A sum of squares for a compass model in a field on an infinite comb

Each site has a spin ½ with Pauli matrices X, Y, Z, and a string is a product of these. H is the sum of h over all shifts of the site numbers by multiples of 2. Enclose the ground-state energy per cell, e₀, for
  (a) h = 2X₁X₂ + 3Z₁Z₃ − X₁ − 2X₂ − Z₁ − 2Z₂
  (b) h = −2X₁X₂ − 4Z₁Z₃ − 2X₁ − X₂
  (c) h = −2Z₁Z₂ − 2X₁X₃ − Y₁ − Y₂

Bounds are rounded outwards (lower ones down, upper ones up). Unless stated otherwise, percentages come from the rounded numbers as printed.

(a) Giving each term its own lowest eigenvalue, e₀ ≥ −11. The aim is to write the energy as a constant plus squares A†A, whose means cannot be negative. H is unchanged by shifts. Average the ground state over them, and write ≃ between operators that then have equal means. In A†A, two strings with real coefficients leave a cross term only if they commute, and a relative factor i reverses that. Take
  A₁ = 4 + 2X₁X₂ − 2X₂ − 2Z₂ − iY₁X₂Z₃
    A₁†A₁ = 29 + 16X₁X₂ − 16X₂ − 16Z₂ − 8X₁ + 4Z₁Z₃ − 4Y₁Y₂Z₃
  A₂ = 5 + 5Z₁Z₃ − Z₃ − iX₁Y₂
    A₂†A₂ = 52 + 50Z₁Z₃ − 10Z₃ − 10Z₁ + 10Y₁Y₂Z₃ ≃ 52 + 50Z₁Z₃ − 20Z₁ + 10Y₁Y₂Z₃
Let W = 5A₁†A₁ + 2A₂†A₂, and compare it with the energy term by term:
operator | coefficient in W | in 40h
X₁X₂ | 5·16 = 80 | 80
Z₁Z₃ | 5·4 + 2·50 = 120 | 120
X₁ | 5·(−8) = −40 | −40
X₂ | 5·(−16) = −80 | −80
Z₁ | 2·(−20) = −40 | −40
Z₂ | 5·(−16) = −80 | −80
Y₁Y₂Z₃ | 5·(−4) + 2·10 = 0 | 0
1 | 5·29 + 2·52 = 249 | 0
So 40h ≃ W − 249. As ⟨W⟩ ≥ 0, e₀ ≥ −6.225.

For an upper bound, start from the uniform mixture with Z₂ = 1, Z₁Z₃ = −1, repeated every two sites. With c = cos θ and s = sin θ, U = exp(iθG/2) has U†PU = cP + i·sPG if P anticommutes with G. Apply U, with all its repeats, in turn for
  G = Y₂, c₁ = 21/29, s₁ = −20/29
  G = X₁Y₂, c₂ = 40/41, s₂ = 9/41
Only products of the fixed strings have nonzero means in the starting state, so ⟨X₁X₂⟩ = −c₁s₂ = −189/1189, ⟨Z₁Z₃⟩ = −c₂² = −1600/1681, ⟨X₁⟩ = ⟨Z₁⟩ = 0, ⟨X₂⟩ = −s₁c₂ = 800/1189, ⟨Z₂⟩ = c₁c₂ = 840/1189. This gives ⟨h⟩ = 2·(−189/1189) + 3·(−1600/1681) − 2·(800/1189) − 2·(840/1189) ≤ −5.9319.

Hence −6.225 ≤ e₀ ≤ −5.9319, a gap of 4.9% of the trial energy's depth below the spectrum's mean (at 0). A ring of 12 sites gives −5.962 (uncertified). Of the unrounded lower bound's slack in that ring, in shares rounded to add up, the squares in turn hold 64%, 36%.

(b) Term by term, e₀ ≥ −9. Average as before. Take
  A₁ = 1 + 3X₃ − 3X₄ + iY₁Z₃ + 2iY₃Z₅
    A₁†A₁ = 24 + 6X₃ − 6X₄ − 18X₃X₄ + 6Y₁Y₃ − 12Z₃Z₅ ≃ 24 + 6X₁ − 6X₂ − 18X₁X₂ + 6Y₁Y₃ − 12Z₁Z₃
  A₂ = 2 − 2Z₁Z₃ − X₁ + iZ₁Y₃
    A₂†A₂ = 10 − 8Z₁Z₃ − 4X₁ − 4X₃ − 2Y₁Y₃ ≃ 10 − 8Z₁Z₃ − 8X₁ − 2Y₁Y₃
Let W = A₁†A₁ + 3A₂†A₂:
operator | in W | in 9h
X₁X₂ | −18 | −18
Z₁Z₃ | −12 + 3·(−8) = −36 | −36
X₁ | 6 + 3·(−8) = −18 | −18
X₂ | −6 | −9
Y₁Y₃ | 6 + 3·(−2) = 0 | 0
1 | 24 + 3·10 = 54 | 0
So 9h ≃ W − 54 − 3X₂. As ⟨W⟩ ≥ 0 and no string's mean exceeds 1 in size, e₀ ≥ (−54 − 3)/9 = −19/3 ≥ −6.3334.

For an upper bound, take these blocks side by side (unnormalized, with Z = 1 on ↑), repeated every two sites:
  |↑⟩ + 4|↓⟩ on site 1, with ⟨X₁⟩ = 8/17, ⟨Z₁⟩ = −15/17
  |↑⟩ + |↓⟩ on site 2, with ⟨X₂⟩ = 1
A term's mean is the product of its parts' means in the blocks. This gives ⟨h⟩ = −2·(8/17) − 4·(−15/17)·(−15/17) − 2·(8/17) − 1 = −1733/289 ≤ −5.9965.

Hence −6.3334 ≤ e₀ ≤ −5.9965, a gap of 5.6% of the trial energy's depth below the spectrum's mean (at 0). A ring of 12 sites gives −6.152. The squares hold 69%, 31%, and the leftover terms 0%.

(c) Term by term, e₀ ≥ −6. Average as before. Take
  A₁ = 5Z₃Z₄ − 3Y₄ + iZ₁X₃ + 6iZ₃X₄ − iY₁Z₂X₃
    A₁†A₁ = 72 − 10Z₁Y₃Z₄ − 60Y₄ + 10Y₁Z₂Y₃Z₄ − 36Z₃Z₄ ≃ 72 − 10Z₁Y₃Z₄ − 60Y₂ + 10Y₁Z₂Y₃Z₄ − 36Z₁Z₂
  A₂ = 4 − 2Z₁Z₂ − 2Y₁ − 3iX₁Z₃ + iZ₃X₅ − 3X₁X₅
    A₂†A₂ = 43 − 16Z₁Z₂ − 16Y₁ − 30X₁X₅ − 12Y₁Z₂Z₃ + 12Z₁Z₃
  A₃ = 8 − 2Z₁Z₂ − 12X₁X₃ − 2Y₁ + 3iX₁Z₃ − 5iX₁Y₃Z₄ + 2X₁X₅
    A₃†A₃ = 254 − 32Z₁Z₂ − 192X₁X₃ − 32Y₁ + 32X₁X₅ + 12Y₁Z₂Z₃ − 20Y₁Z₂Y₃Z₄ − 72Y₃ − 120Z₃Z₄ − 48X₃X₅ − 12Z₁Z₃ + 20Z₁Y₃Z₄ ≃ 254 − 152Z₁Z₂ − 240X₁X₃ − 104Y₁ + 32X₁X₅ + 12Y₁Z₂Z₃ − 20Y₁Z₂Y₃Z₄ − 12Z₁Z₃ + 20Z₁Y₃Z₄
Let W = 2A₁†A₁ + A₂†A₂ + A₃†A₃:
operator | in W | in 120h
Z₁Z₂ | 2·(−36) − 16 − 152 = −240 | −240
X₁X₃ | −240 | −240
Y₁ | −16 − 104 = −120 | −120
Y₂ | 2·(−60) = −120 | −120
Z₁Y₃Z₄ | 2·(−10) + 20 = 0 | 0
Y₁Z₂Y₃Z₄ | 2·10 − 20 = 0 | 0
X₁X₅ | −30 + 32 = 2 | 0
Y₁Z₂Z₃ | −12 + 12 = 0 | 0
Z₁Z₃ | 12 − 12 = 0 | 0
1 | 2·72 + 43 + 254 = 441 | 0
So 120h ≃ W − 441 − 2X₁X₅. Thus e₀ ≥ (−441 − 2)/120 = −443/120 ≥ −3.6917.

For an upper bound, take the state, repeated every two sites:
  6|↑↑⟩ + 4i|↑↓⟩ + (4 + i)|↓↑⟩ + (−2 + 6i)|↓↓⟩ on sites 1 and 2, with ⟨X₁⟩ = 96/109, ⟨Y₁⟩ = 28/109, ⟨Y₂⟩ = 100/109, ⟨Z₁Z₂⟩ = 43/109
This gives ⟨h⟩ = −2·(43/109) − 2·(96/109)·(96/109) − 28/109 − 100/109 ≤ −3.5146.

Hence −3.6917 ≤ e₀ ≤ −3.5146, a gap of 5.0% of the trial energy's depth below the spectrum's mean (at 0). A ring of 12 sites gives −3.542. The squares hold 21%, 47%, 29%, and the leftover terms 3%.